The spinless Salpeter equation for a particle of mass 1 in the Tietz potential

In the continuum in three dimensions (ħ = c = 1), H = √(p² + 1) + V(r), with V = −0.35/(r(1 + 0.005r)²). Bound the lowest level E for ℓ = 0, 1 and 2. Gaps are relative to the binding energy below 1.

Bounds are rounded outwards (lower ones down, upper ones up). Gaps and other percentages come from the printed numbers.

Two local substitutes for the root give lower bounds. One is Herbst's inequality, which in the sector ℓ is |p| ≥ C/r with C = 2Γ(ℓ/2 + 1)²/Γ(ℓ/2 + ½)². It's applied after √(p² + 1) ≥ s|p| + √(1 − s²) for any s in [0, 1]. The other uses that the square root is operator monotone: for any φ(r), 1 + p² ≥ M = 1 + φ′ + (2ℓ + 2)φ/r − φ², so H ≥ V + √M if M ≥ 0. From above, the root lies below each tangent (1 + p² + μ²)/(2μ), which gives a Schrödinger operator, and Ritz's method can take it exactly in momentum space. All bounds are proved in interval arithmetic. Brackets show the gap to the best bound on the other side.

For ℓ = 0, where the binding energy is about 0.0668 (uncertified):
- With C = 2/π and s = 0.55, V + 0.55C/r ≥ 0, with its minimum at r → ∞, and the mass adds about 0.83516, so E ≥ 0.8351 (147%).
- φ = 0.15/r + 0.374 gives M = 0.1275/r² + 0.6358/r + 0.860124 and E ≥ 0.9274 (9.1%), tightest at r ≈ 0.91 and ∞.
- φ = 0.14293/r + 0.37 + 0.096/(10 + r) gives M = 0.1225010151/r² + 0.6342318/r + 0.8631 + 0.16455744/(r(10 + r)) − 0.07104/(10 + r) − 0.105216/(10 + r)² and E ≥ 0.9289 (6.9%), tightest at r ≈ 2.1.
- φ = 0.14294/r + 0.3696 + 0.084/(10 + r) + 0.00078r e^(−0.1r) gives M = 0.1225081564/r² + 0.633538752/r + 0.86339584 + 0.0021170136e^(−0.1r) − 0.000654576r e^(−0.1r) − 0.0000006084r²e^(−0.2r) + 0.14398608/(r(10 + r)) − 0.0620928/(10 + r) − 0.00013104r e^(−0.1r)/(10 + r) − 0.091056/(10 + r)² and E ≥ 0.9291 (6.6%), tightest at r ≈ 3.7.
- The best φ solves a Klein–Gordon problem: a validated node count shows 1 + p² ≥ max(0.9291 − V, 0)², so E ≥ 0.9291 (6.6%).
- The nonrelativistic tangent μ = 1 adds 1 to the level of p²/2 + V, at most −0.05785, so E ≤ 0.9422 (20%).
- The tangent μ = 1.067 adds about 1.00210 to the level of p²/2.134 + V, at most −0.06195, so E ≤ 0.9402 (17%).
- The radial function e^(−0.42r) has ⟨V⟩ ≈ −0.14359 and ⟨p²⟩ = 0.1764, so Jensen's inequality would put its kinetic term below 1.08462. Its momentum density, ∝ p²/(p² + 0.1764)⁴, gives about 1.07907, so E ≤ 0.9355 (9.6%).
- Polynomials of 4, 6 and 8 terms times e^(−0.8r) give E ≤ 0.93444, 0.93365 and 0.93350 (1.2 s).
So 0.9291 ≤ E ≤ 0.93350, a gap of 6.6%. The last Ritz step gained 3.4% of that.

For ℓ = 1, where the binding energy is about 0.0124 (uncertified):
- With C = π/2 and s = 0.23, V + 0.23C/r ≥ 0, with its minimum at r → ∞, and the mass adds about 0.97319, so E ≥ 0.9731 (117%).
- φ = 1.5/r gives M = 2.25/r² + 1 and E ≥ 0.9757 (96%), tightest at r ≈ 6.3.
- φ = 0.383/r + 0.1586r/√(25 + r²) gives M = 1.002311/r² + 1 + 0.6715124/√(25 + r²) − 0.02515396r²/(25 + r²) − 0.1586r²/(25 + r²)^(3/2) and E ≥ 0.98734 (1.9%), tightest at r ≈ 3.8, 12 and ∞.
- φ = 0.41/r + 0.1483r/√(25 + r²) + 0.0009r e^(−0.02r) gives M = 1.0619/r² + 1 + 0.003762e^(−0.02r) − 0.000018r e^(−0.02r) − 0.00000081r²e^(−0.04r) + 0.619894/√(25 + r²) − 0.00026694r²e^(−0.02r)/√(25 + r²) − 0.02199289r²/(25 + r²) − 0.1483r²/(25 + r²)^(3/2) and E ≥ 0.98744 (1.1%), tightest at r ≈ 4.5, 12 and 43.
- The best φ gives E ≥ 0.9875757 (0.044%).
- The nonrelativistic tangent μ = 1 adds 1 to the level of p²/2 + V, at most −0.01215113, so E ≤ 0.9878489 (2.2%).
- The tangent μ = 1.015 adds about 1.00011084 to the level of p²/2.03 + V, at most −0.01237627, so E ≤ 0.9877346 (1.3%).
- The radial function r e^(−0.18r) has ⟨V⟩ ≈ −0.02832842 and ⟨p²⟩ = 0.0324, so Jensen's inequality would put its kinetic term below 1.01607087. Its momentum density, ∝ p⁴/(p² + 0.0324)⁶, gives about 1.01592054, so E ≤ 0.9875922 (0.13%).
- Polynomials of 4, 6 and 8 terms times r e^(−0.25r) give E ≤ 0.98758536, 0.98758144 and 0.98758111 (1.1 s).
So 0.9875757 ≤ E ≤ 0.98758111, a gap of 0.044%. The last Ritz step gained 6.1% of that.

For ℓ = 2, where the binding energy is about 0.00400 (uncertified):
- With C = 8/π and s = 0.14, V + 0.14C/r ≥ 0, with its minimum at r → ∞, and the mass adds about 0.990152, so E ≥ 0.99015 (146%).
- φ = 2.5/r gives M = 6.25/r² + 1 and E ≥ 0.99323 (69%), tightest at r ≈ 18.
- φ = 1.1/r + 0.00483r e^(−0.02r) gives M = 4.29/r² + 1 + 0.023184e^(−0.02r) − 0.0000966r e^(−0.02r) − 0.0000233289r²e^(−0.04r) and E ≥ 0.99579 (5.4%), tightest at r ≈ 16 and 47.
- φ = 0.537/r + 0.00064r e^(−0.02r) + 0.08935r/√(100 + r²) gives M = 2.396631/r² + 1 + 0.00379264e^(−0.02r) − 0.0000128r e^(−0.02r) − 0.0000004096r²e^(−0.04r) + 0.5294881/√(100 + r²) − 0.000114368r²e^(−0.02r)/√(100 + r²) − 0.0079834225r²/(100 + r²) − 0.08935r²/(100 + r²)^(3/2) and E ≥ 0.995987 (0.43%), tightest at r ≈ 17 and 44.
- The best φ gives E ≥ 0.99600390 (0.0029%).
- The nonrelativistic tangent μ = 1 adds 1 to the level of p²/2 + V, at most −0.003959624, so E ≤ 0.99604038 (0.91%).
- The tangent μ = 1.0063 adds about 1.000019721 to the level of p²/2.0126 + V, at most −0.003999036, so E ≤ 0.99602069 (0.42%).
- The radial function r² e^(−0.11r) has ⟨V⟩ ≈ −0.010006883 and ⟨p²⟩ = 0.0121, so Jensen's inequality would put its kinetic term below 1.006031809. Its momentum density, ∝ p⁶/(p² + 0.0121)⁸, gives about 1.006017741, so E ≤ 0.99601086 (0.17%).
- Polynomials of 4, 6 and 8 terms times r² e^(−0.15r) give E ≤ 0.996004894, 0.996004028 and 0.996004014 (1.3 s).
So 0.99600390 ≤ E ≤ 0.996004014, a gap of 0.0029%. The last Ritz step gained 12% of that.

The step from ℓ = 0 to ℓ = 1 is therefore between 0.0540 and 0.0585.